Ground-state conditions that use the Hamiltonian: the out-of-plane π electrons of the molecule NC=C=C=O

The molecule C₃H₃NO (SMILES NC=C=C=O, with its heavy atoms numbered from the left). Bond lengths in Å: C2–C3 1.33; C3–C4 1.26; C4–O 1.18. We keep 6 electrons in 5 atom-centred combinations of RHF/6-31G* orbitals, and freeze the other 30. They are 1 = p(N), 2 = p(C2), 3 = p(C3), 4 = p(C4), 5 = p(O).

H = Σ h_pq E_pq + ½ Σ (pq|rs)(E_pq E_rs − δ_qr E_ps), where E_pq = a_p†a_q + b_p†b_q, and a and b annihilate up and down electrons. Our bounds are for this finite model, defined by these rounded integrals, with h_pq = h_qp, (pq|rs) = (qp|rs) = (rs|pq) and all others zero. All energies are in millihartree.
h11 = −1783, h22 = −1628, h33 = −1622, h44 = −1659, h55 = −1796, h12 = −127, h13 = 6, h14 = −8, h15 = 6, h23 = −141, h24 = 23, h25 = −9, h34 = −154, h35 = 27, h45 = −172
(11|11) = 681, (11|22) = 338, (11|33) = 212, (11|44) = 154, (11|55) = 118, (22|22) = 640, (22|33) = 340, (22|44) = 197, (22|55) = 140, (33|33) = 630, (33|44) = 350, (33|55) = 211, (44|44) = 666, (44|55) = 391, (55|55) = 819
(12|12) = 5, (13|13) = 1, (23|23) = 6, (34|34) = 6, (35|35) = 1, (45|45) = 7
(11|12) = −5, (11|13) = 9, (11|14) = 3, (11|15) = −3, (11|23) = −7, (11|25) = 1, (11|45) = −2, (22|12) = −8, (22|13) = 1, (22|23) = −11, (22|24) = 2, (22|25) = 2, (22|34) = −5, (22|35) = 2, (22|45) = −3, (33|12) = −7, (33|13) = 6, (33|14) = −1, (33|15) = 1, (33|23) = −8, (33|24) = 1, (33|25) = −2, (33|34) = −6, (33|35) = 9, (33|45) = −9, (44|12) = −2, (44|13) = 2, (44|14) = 1, (44|23) = −5, (44|24) = 2, (44|25) = −1, (44|34) = −10, (44|35) = −2, (44|45) = −4, (55|12) = −1, (55|14) = 2, (55|15) = −4, (55|23) = −1, (55|24) = −1, (55|25) = 3, (55|34) = −13, (55|35) = 10, (55|45) = −10
(12|13) = −1, (13|23) = −1, (34|35) = −1, (34|45) = −1, (35|45) = −1

We want to raise a lower bound on the energy E of the lowest singlet by using that it is an eigenstate, and not just any state. The variational 2-RDM (two-electron reduced density matrix) lower bound, or bootstrap, is a semidefinite program. Its unknowns are the one- and two-body moments (expectation values), and it minimizes ⟨H⟩ under conditions that the true state meets. The moments that it finds, the minimizer, need not be those of any state. They can be taken real, and averaged over spin rotations. They obey the sum rules ⟨N⟩ = 6, ⟨E_pq N⟩ = 6⟨E_pq⟩ and ⟨S²⟩ = 0, with ⟨b_p†a_q S₊⟩ = 0 since S₊ = Σ a_p†b_p annihilates a singlet. The usual conditions are ⟨O†O⟩ ≥ 0 for every O that removes two electrons (the P condition), adds two (Q) or moves one (G), and each splits into a singlet and a triplet block by the spin of O. We first tried the removal, attachment and spin-flip conditions below on top of P, Q and G, with thresholds just under the exact ones, but together they closed under 1% of the gap. So, to give them more to do, we start with G alone. At each step we try further conditions, going on to larger ones, up to a limit, if none gains much. We shortlist them by their results, and from that list keep the cheapest that gains at least three quarters as much as the best.

For orbital 1, say, α1 = a1†a1, β1 = b1†b1, α1′ = 1 − α1, n1 = E11, m1 = 2 − n1, q1 = n1 − 1, S1 is its spin, and z1 and s1 project on zero and single occupation. A configuration lists the number of electrons in each orbital. The upper bound comes from a trial state, here the lowest singlet eigenvector, at −7019.503. Its main configurations, with their weights rounded down, are 21111 19.4%, 21102 14.8%, 20202 9.8%, 20211 9.3%, 20112 6.0%, 11202 4.8%. Numbers are computed in floating point unless they are called proved. Proved bounds are rounded outwards. Unproved energies and gains can be off by 1 in their last digit, as we round them so that they add up. Working uses the printed numbers, an expectation value given without working uses the unrounded moments, and a 0 may be a small number rounded.

If O takes the state into sectors whose energies are all at least E + Δ, then ⟨O†[H, O]⟩ ≥ Δ⟨O†O⟩. With O a combination of single annihilators (removal) or creators (attachment), this is a matrix condition on the two-body moments, as in the extended Koopmans theorem. For spin flips, O is a combination of the a_p†b_q, and we add the same inequality for O†, which cancels the three-body terms.

We need proved thresholds Δ. The trial state proves E ≤ −7019.503, and P, Q and G prove these bounds on the neighbouring sectors, all rounded outwards.
Removing an electron gives a doublet, at least −6716.388. So removal energies are at least −6716.388 − (−7019.503) ≥ 303.
Adding an electron gives a doublet, at least −6881.313. So attachment energies are at least −6881.313 − (−7019.503) ≥ 138.
Flipping a spin gives a triplet, at least −6861.206. So spin-flip energies are at least −6861.206 − (−7019.503) ≥ 158.

Step 1. G alone gives −7041.415, which leaves a gap of 21.912. We show a few of the moments, rounded, in units of 10⁻³. We mostly pick ones that differ a lot from the trial state's, or that a test below depends on.
moment | meaning | trial state | minimizer
m1 | holes in p(N) | 253 | 292
q4 | excess electrons in p(C4) | −234 | −190
s3 | p(C3) singly occupied | 567 | 661
s4 | p(C4) singly occupied | 552 | 622
z1 | p(N) empty | 5 | −13
S3·S4 | spin correlation of p(C3) and p(C4) | −113 | −149
E21 | an electron from p(N) to p(C2) | 525 | 538
Against the trial state, the minimizer changes the terms of H that move no electrons by −43.09. Among the others, it saves most on moving an electron from p(N) to p(C2) (−3.62).

The largest Δ at which each condition holds in the trial state is 342 for removal, 155 for attachment and 168 for spin flips, and in the minimizer 363, 174 and 40. That leaves out the eigenvectors of the right-hand side's matrix with eigenvalues under 0.0001.

At each step we search separately for broken removal, attachment and spin-flip inequalities, and reserve up to two numbered tests for them in this step, and up to one in each later step, even if other kinds of test promise more. To find the other numbered tests, we scan thousands of simple inequalities at the minimizer, and pick a few that it breaks, favouring short ones with a large estimated gain.

(1) This tests the energy of flipping a spin in p(N), p(C2) and p(C3), with O = 4 a1†b1 + 3 a2†b2 + a3†b3. We write out the commutator's largest terms, with the moments as plain numbers, and add the others last.
⟨[O†, [H, O]]⟩ = ⟨684 E32 + 178 E43 + 150 E21 − 162 E31 − 225 E42 − 44 E32m2 + 64 S2·S3 + …⟩ = 684(0.6781) + 178(0.5053) + 150(0.5378) − 162(−0.2689) − 225(0.1757) − 44(0.4376) + 64(−0.278) + (−5.73) ≈ 595.69
⟨O†O + OO†⟩ = ⟨16 m1 − 32 z1 + 9 s2 + s3 + 32 S1·S2 + (32/3) S1·S3 + 8 S2·S3⟩ = 4.2345
With Δ = 158, ⟨[O†, [H, O]]⟩ − Δ⟨O†O + OO†⟩ = 595.69 − 158(4.2345) ≈ −73.36, which is impossible. The trial state gives 77.28. Mixing in 73.36/150.64 ≈ 49% of the trial state would repair it, so alone it can close at most that much of the gap.

(2) X = q4 + q5, the electrons in p(C4) and p(O) less 2, takes integer values, so X² ≥ X.
⟨X⟩ = ⟨q4 + q5⟩ = −190 + 493 = 303
⟨X²⟩ = ⟨2 − s4 − s5 + 2 q4q5⟩ = 2000 − 622 − 496 + 2(−309) = 264
⟨½X(X − 1)⟩ = ½(264) − ½(303) = −19.5, which is impossible. The trial state gives 12.1. So alone it can close at most 19.5/31.6 ≈ 62% of the gap.

Erdahl's T1 condition is ⟨O†O + OO†⟩ ≥ 0 for any sum O of products of three annihilators. The three-body terms cancel. T2 is like T1, but for products of a creator followed by two annihilators. Braces limit O to some orbitals. Doublet or quartet limits O to that spin.
A condition's cost is its number of Lagrange multipliers: one for an equation or inequality, and r(r + 1)/2 for each spin block with r rows, which makes 1000 for P, Q and G. Its least eigenvalue is that of its matrix at the current minimizer, in the moments' units, with a row for each distinct product of operators. Its gain is the rise in the bound when we add it and solve again.
To search for good orbitals for a type of condition, we estimate the gains of many choices, solve with up to three of the most promising, and list the best. Other candidates may just take the orbitals of a numbered test. In all we solve with 15 conditions, and list 11.
condition | cost | least eigenvalue | gain
(2) alone | 1 | – | 2.948
(1) alone | 1 | – | 0.797
T1 on {4,5} | 3 | −12 | 1.706
attachment energies ≥ 138 | 15 | – | 0.000
removal energies ≥ 303 | 15 | – | 0.000
quartet T2 on {3,4,5} | 45 | −17 | 1.649
triplet Q | 55 | −4.8 | 2.162
triplet P | 55 | −5.7 | 0.691
singlet Q | 120 | −75 | 14.892
singlet P | 120 | −60 | 5.661
spin-flip energies ≥ 158 | 325 | – | 2.134
We keep singlet Q, and the gap falls to 7.020.

Step 2. The unit is now 10⁻⁴.
moment | meaning | trial state | minimizer
s3 | p(C3) singly occupied | 5671 | 6043
m1q2 | holes in p(N) times excess electrons in p(C2) | 936 | 1007
S3·S4 | spin correlation of p(C3) and p(C4) | −1134 | −1402
E43 | an electron from p(C3) to p(C4) | 5025 | 5075
E54m4 | an electron from p(C4) to p(O), times holes in p(C4) | 5033 | 4815

(3) This tests the amplitude for moving an electron from p(C2) to p(O) with the Q operators u = b1†b2† and v = b1†b5†.
⟨u†u⟩ = ⟨β1′β2′⟩ = ⟨¼ m1 − ¼ m1q2 + ⅓ S1·S2⟩ = ¼(2614) − ¼(1007) + ⅓(−1191) = 4.75
⟨v†v⟩ = ⟨β1′β5′⟩ = ⟨¼ m1 − ¼ m1q5 + ⅓ S1·S5⟩ = ¼(2614) − ¼(1513) + ⅓(−209) ≈ 206
⟨u†v⟩ = ⟨−b5†b2β1′⟩ = ⟨−⅙ E52m1 − ⅙ E51E12⟩ = −⅙(−270) − ⅙(652) ≈ −64
For O = 4u + v, ⟨O†O⟩ = 16(4.75) + 206 + 8(−64) = −230, which is impossible. The trial state gives 26.4.

(4) This tests the amplitude for moving an electron from p(C4) to p(O) with the T1 operators u = a4b4a5, v = a4a5b5 and w = a3b3a5, writing (u,v) for ⟨u†v + vu†⟩.
(u,u) = ⟨α4β4α5 + α4′β4′α5′⟩ = ⟨½ − ½ s4 + ½ q4q5⟩ = 5000 − ½(5777) + ½(−3446) = 388.5
(v,v) = ⟨α4α5β5 + α4′α5′β5′⟩ = ⟨½ − ½ s5 + ½ q4q5⟩ = 5000 − ½(4695) + ½(−3446) = 929.5
(w,w) = ⟨α3β3α5 + α3′β3′α5′⟩ = ⟨½ − ½ s3 + ½ q3q5⟩ = 5000 − ½(6043) + ½(675) = 2316
(u,v) = ⟨b5†b4 − b5†b4α4 − b5†b4α5⟩ = ⟨−½ E54n5 + ½ E54m4⟩ = −½(6123) + ½(4815) = −654
(u,w) = ⟨a4†b4†b3a3⟩ = ⟨½ E43²⟩ = ½(544) = 272
(v,w) = ⟨−a4†b5†b3a3⟩ = ⟨−½ E43E53⟩ = −½(−53) = 26.5
For O = 6u + 4v − w, (O,O) = 36(388.5) + 16(929.5) + 2316 + 48(−654) − 12(272) − 8(26.5) = −3694, which is impossible. The trial state gives 1183.

The stability condition is ⟨[O†, [H, O]]⟩ ≥ 0 for every combination O of the E_pq, which keeps N and S and so can't lower the energy.
We solve with 14 conditions, and list 10.
condition | cost | least eigenvalue | gain
(3) alone | 1 | – | 0.263
attachment energies ≥ 138 | 15 | – | 0.000
removal energies ≥ 303 | 15 | – | 0.000
T1 on {3,4,5} | 37 | −110 | 2.961
quartet T2 on {2,4,5} | 45 | −14 | 0.222
triplet Q | 55 | −26 | 1.266
triplet P | 55 | −3.7 | 0.009
singlet P | 120 | −189 | 2.340
spin-flip energies ≥ 158 | 325 | – | 0.019
stability condition | 325 | – | 0.000
The last addition has cut the gain of triplet P from 0.691 to 0.009. We keep T1 on {3,4,5}, and the gap falls to 4.059.

Step 3.
moment | meaning | trial state | minimizer
S2·S4 | spin correlation of p(C2) and p(C4) | −51 | 27
S3·S4 | spin correlation of p(C3) and p(C4) | −1134 | −1315
E21 | an electron from p(N) to p(C2) | 5246 | 5303
E43 | an electron from p(C3) to p(C4) | 5025 | 5101
E32E43 | electrons from p(C2) to p(C3) and from p(C3) to p(C4) | 2641 | 2824

(5) This tests the amplitude for moving an electron from p(C2) to p(C4) with the T1 operators u = a3a4a5 and v = a2a3a5.
(u,u) = ⟨α3α4α5 + α3′α4′α5′⟩ = ⟨¼ + ¼ q3q4 + ¼ q3q5 + ¼ q4q5 + ⅓ S3·S4 + ⅓ S3·S5 + ⅓ S4·S5⟩ = 4
(v,v) = ⟨α2α3α5 + α2′α3′α5′⟩ = ⟨¼ + ¼ q2q3 + ¼ q2q5 + ¼ q3q5 + ⅓ S2·S3 + ⅓ S2·S5 + ⅓ S3·S5⟩ = 728
(u,v) = ⟨a4†a2 − a4†a2α3 − a4†a2α5⟩ = ⟨⅙ E42 − ⅙ E42q3 − ⅙ E42q5 + ⅙ E32E43 + ⅙ E52E45⟩ = 114
For O = 7u − v, (O,O) = 49(4) + 728 − 14(114) = −672, which is impossible. The trial state gives 53.

We solve with 14 conditions, and list 10.
condition | cost | least eigenvalue | gain
(5) alone | 1 | – | 0.230
(5) with any coefficients | 3 | −13 | 0.231
removal energies ≥ 303 | 15 | – | 0.000
attachment energies ≥ 138 | 15 | – | 0.000
T1 on {1,2,3} | 37 | −49 | 0.989
quartet T2 on {1,2,3} | 45 | −9.6 | 0.170
triplet Q | 55 | −28 | 0.913
triplet P | 55 | −0.30 | 0.000
singlet P | 120 | −45 | 0.723
spin-flip energies ≥ 158 | 325 | – | 0.000
We keep T1 on {1,2,3}, and the gap falls to 3.070.

Step 4.
moment | meaning | trial state | minimizer
q4 | excess electrons in p(C4) | −2337 | −2271
S2·S4 | spin correlation of p(C2) and p(C4) | −51 | 28
S3·S4 | spin correlation of p(C3) and p(C4) | −1134 | −1262
S4·S5 | spin correlation of p(C4) and p(O) | −2825 | −2863
E43 | an electron from p(C3) to p(C4) | 5025 | 5064
Against the trial state, the minimizer changes the terms of H that move no electrons by −4.58. Among the others, it saves most on moving an electron from p(C3) to p(C4) (−1.51).

(6) This tests the amplitude for moving an electron from p(N) to p(C3) with the T1 operators u = a3a4a5, v = a2a3a4 and w = a1a2a4.
(u,u) = ⟨α3α4α5 + α3′α4′α5′⟩ = ⟨¼ + ¼ q3q4 + ¼ q3q5 + ¼ q4q5 + ⅓ S3·S4 + ⅓ S3·S5 + ⅓ S4·S5⟩ = 12
(v,v) = ⟨α2α3α4 + α2′α3′α4′⟩ = ⟨¼ + ¼ q2q3 + ¼ q2q4 + ¼ q3q4 + ⅓ S2·S3 + ⅓ S2·S4 + ⅓ S3·S4⟩ = 207
(w,w) = ⟨α1α2α4 + α1′α2′α4′⟩ = ⟨¼ + ¼ q2 + ¼ q4 − ¼ m1q2 − ¼ m1q4 + ¼ q2q4 + ⅓ S1·S2 + ⅓ S1·S4 + ⅓ S2·S4⟩ = 1093
(u,v) = ⟨−a5†a2 + a5†a2α3 + a5†a2α4⟩ = ⟨−⅙ E52 + ⅙ E52q3 + ⅙ E52q4 − ⅙ E32E53 − ⅙ E42E54⟩ = 58
(u,w) = ⟨−a3†a5†a2a1⟩ = ⟨−⅙ E31E52 + ⅙ E51E32⟩ = 102
(v,w) = ⟨a3†a1 − a3†a1α2 − a3†a1α4⟩ = ⟨⅙ E31 − ⅙ E31q2 − ⅙ E31q4 + ⅙ E21E32 + ⅙ E41E34⟩ = 455
For O = 7u − 4v + w, (O,O) = 49(12) + 16(207) + 1093 − 56(58) + 14(102) − 8(455) = −467, which is impossible. The trial state gives 83. So alone it can close at most 467/550 ≈ 85% of the gap.

(7) This tests the amplitude for moving an electron from p(C3) to p(O) with the Q operators u = b4†b5†, v = b2†b5† and w = b2†b3†.
⟨u†u⟩ = ⟨β4′β5′⟩ = ⟨¼ − ¼ q4 − ¼ q5 + ¼ q4q5 + ⅓ S4·S5⟩ = 50
⟨v†v⟩ = ⟨β2′β5′⟩ = ⟨¼ − ¼ q2 − ¼ q5 + ¼ q2q5 + ⅓ S2·S5⟩ = 1254
⟨w†w⟩ = ⟨β2′β3′⟩ = ⟨¼ − ¼ q2 − ¼ q3 + ¼ q2q3 + ⅓ S2·S3⟩ = 950
⟨u†v⟩ = ⟨−b4†b2 + b4†b2β5⟩ = ⟨−⅓ E42 + ⅙ E42q5 − ⅙ E52E45⟩ = 245
⟨u†w⟩ = ⟨b4†b5†b3b2⟩ = ⟨⅙ E42E53 − ⅙ E52E43⟩ = 171
⟨v†w⟩ = ⟨−b5†b3 + b5†b3β2⟩ = ⟨−⅓ E53 + ⅙ E53q2 − ⅙ E23E52⟩ = 1049
For O = 8u − 4v + 3w, ⟨O†O⟩ = 64(50) + 16(1254) + 9(950) − 64(245) + 48(171) − 24(1049) = −834, which is impossible. The trial state gives 641. So alone it can close at most 834/1475 ≈ 57% of the gap.

Three sets in braces give the orbitals for each of O's three factors. We can ask that a few orbitals have a positive reduced density matrix, with only the electron numbers and spins that the other orbitals can complete. Its higher moments are new unknowns, shared with any other condition on those orbitals. A density matrix has a row for each allowed state. Higher moments are chosen to make the least eigenvalue as large as possible, even where kept conditions share them.
We solve with 30 conditions, and list 12. From a long list like this one we also drop some at random, but never the best of all.
condition | cost | least eigenvalue | gain
(7) alone | 1 | – | 0.097
(6) alone | 1 | – | 0.059
(6) with any coefficients | 6 | −7.1 | 0.062
attachment energies ≥ 138 | 15 | – | 0.000
removal energies ≥ 303 | 15 | – | 0.000
triplet Q | 55 | −20 | 0.501
triplet P | 55 | 3.1 | 0.000
density matrix of {2,3,4} | 91 | −3.6 | 0.808
singlet P | 120 | −25 | 0.311
T2 on {2,3,4}†{5}{1,2,4} | 216 | −15 | 0.236
T1 on {2,3,4,5} | 220 | −37 | 1.536
spin-flip energies ≥ 158 | 325 | – | 0.000
We keep T1 on {2,3,4,5}, and the gap falls to 1.534.

Step 5.
moment | meaning | trial state | minimizer
m1q5 | holes in p(N) times excess electrons in p(O) | 1416 | 1466
S1·S5 | spin correlation of p(N) and p(O) | −172 | −202
S2·S4 | spin correlation of p(C2) and p(C4) | −51 | −26
S3·S4 | spin correlation of p(C3) and p(C4) | −1134 | −1198
E43 | an electron from p(C3) to p(C4) | 5025 | 5043

(8) This tests the amplitude for moving an electron from p(N) to p(C2) with the Q operators u = b1†b5†, v = b1†b2† and w = b2†b5†.
⟨u†u⟩ = ⟨β1′β5′⟩ = ⟨¼ m1 − ¼ m1q5 + ⅓ S1·S5⟩ = 212
⟨v†v⟩ = ⟨β1′β2′⟩ = ⟨¼ m1 − ¼ m1q2 + ⅓ S1·S2⟩ = 15
⟨w†w⟩ = ⟨β2′β5′⟩ = ⟨¼ − ¼ q2 − ¼ q5 + ¼ q2q5 + ⅓ S2·S5⟩ = 1267
⟨u†v⟩ = ⟨−b5†b2β1′⟩ = ⟨−⅙ E52m1 − ⅙ E51E12⟩ = −57
⟨u†w⟩ = ⟨−b2†b1 + b2†b1β5⟩ = ⟨−⅓ E21 + ⅙ E21q5 − ⅙ E51E25⟩ = −518
⟨v†w⟩ = ⟨b5†b1 − b5†b1β2⟩ = ⟨⅓ E51 − ⅙ E51q2 + ⅙ E21E52⟩ = 118
For O = 6u + 5v + 2w, ⟨O†O⟩ = 36(212) + 25(15) + 4(1267) + 60(−57) + 24(−518) + 20(118) = −417, which is impossible. The trial state gives 226.

T2′ extends T2 by letting each of its two squares add its own single annihilators, on any of the same orbitals, to O.
We solve with 18 conditions, and list 12.
condition | cost | least eigenvalue | gain
attachment energies ≥ 138 | 15 | – | 0.000
removal energies ≥ 303 | 15 | – | 0.000
triplet Q | 55 | −12 | 0.288
triplet P | 55 | 11 | 0.000
density matrix of {2,3,4} | 91 | −1.4 | 0.303
density matrix of {1,2,5} | 91 | −1.0 | 0.107
singlet P | 120 | −26 | 0.145
T1 on {1,2,3,4} | 220 | −18 | 0.375
density matrices of {1,2,3}, {2,3,4} and {3,4,5} | 273 | −1.4 | 0.709
quartet T2 on {1,2,3,5} | 300 | −14 | 0.363
spin-flip energies ≥ 158 | 325 | – | 0.000
T2′ on {3,5}†{2,3,5}{1,2,3,5} | 819 | −10 | 0.135
We keep the density matrices of {1,2,3}, {2,3,4} and {3,4,5}, and the gap falls to 0.825.

How much does the threshold matter? The least spin-flip energy, from the sectors' lowest eigenvalues, is 166.8. We impose the spin-flip condition with several thresholds, valid or not.
Δ | bound at the start | with our other additions
−42 | −7041.415 | −7020.328
158 | −7039.281 | −7020.328
172 | −7036.566 | −7020.194
187 | −7032.052 | −7005.726
267 | over 100 above the trial state | over 100 above the trial state
From Δ = 187 on, a result lies above the trial state's −7019.503. So a threshold that is only guessed can give a false bound.

Our five additions cost 687. Leaving out each addition in turn would lose 0.177, 0.000, 0.000, 0.409 and 0.709. So T1 on {3,4,5}, for one, could now be dropped. For comparison, P, Q and G leave 3.000 alone, or 0.003 with all of T2′.

For the conditions that we kept, the Lagrange multipliers write H as a constant plus terms with nonnegative expectation values (a sum-of-squares certificate, too long to print). Rounding them and the trial state, checking in exact arithmetic and rounding the result outwards proves −7020.329 ≤ E ≤ −7019.503.
Evaluating the certificate in the trial state shows where the remaining gap is, rounded so as to add up: 0.384 in G, 0.080 in singlet Q, 0.180 in T1 on {2,3,4,5} and 0.181 in the density matrices of {1,2,3}, {2,3,4} and {3,4,5}. The other conditions have under 0.001 each.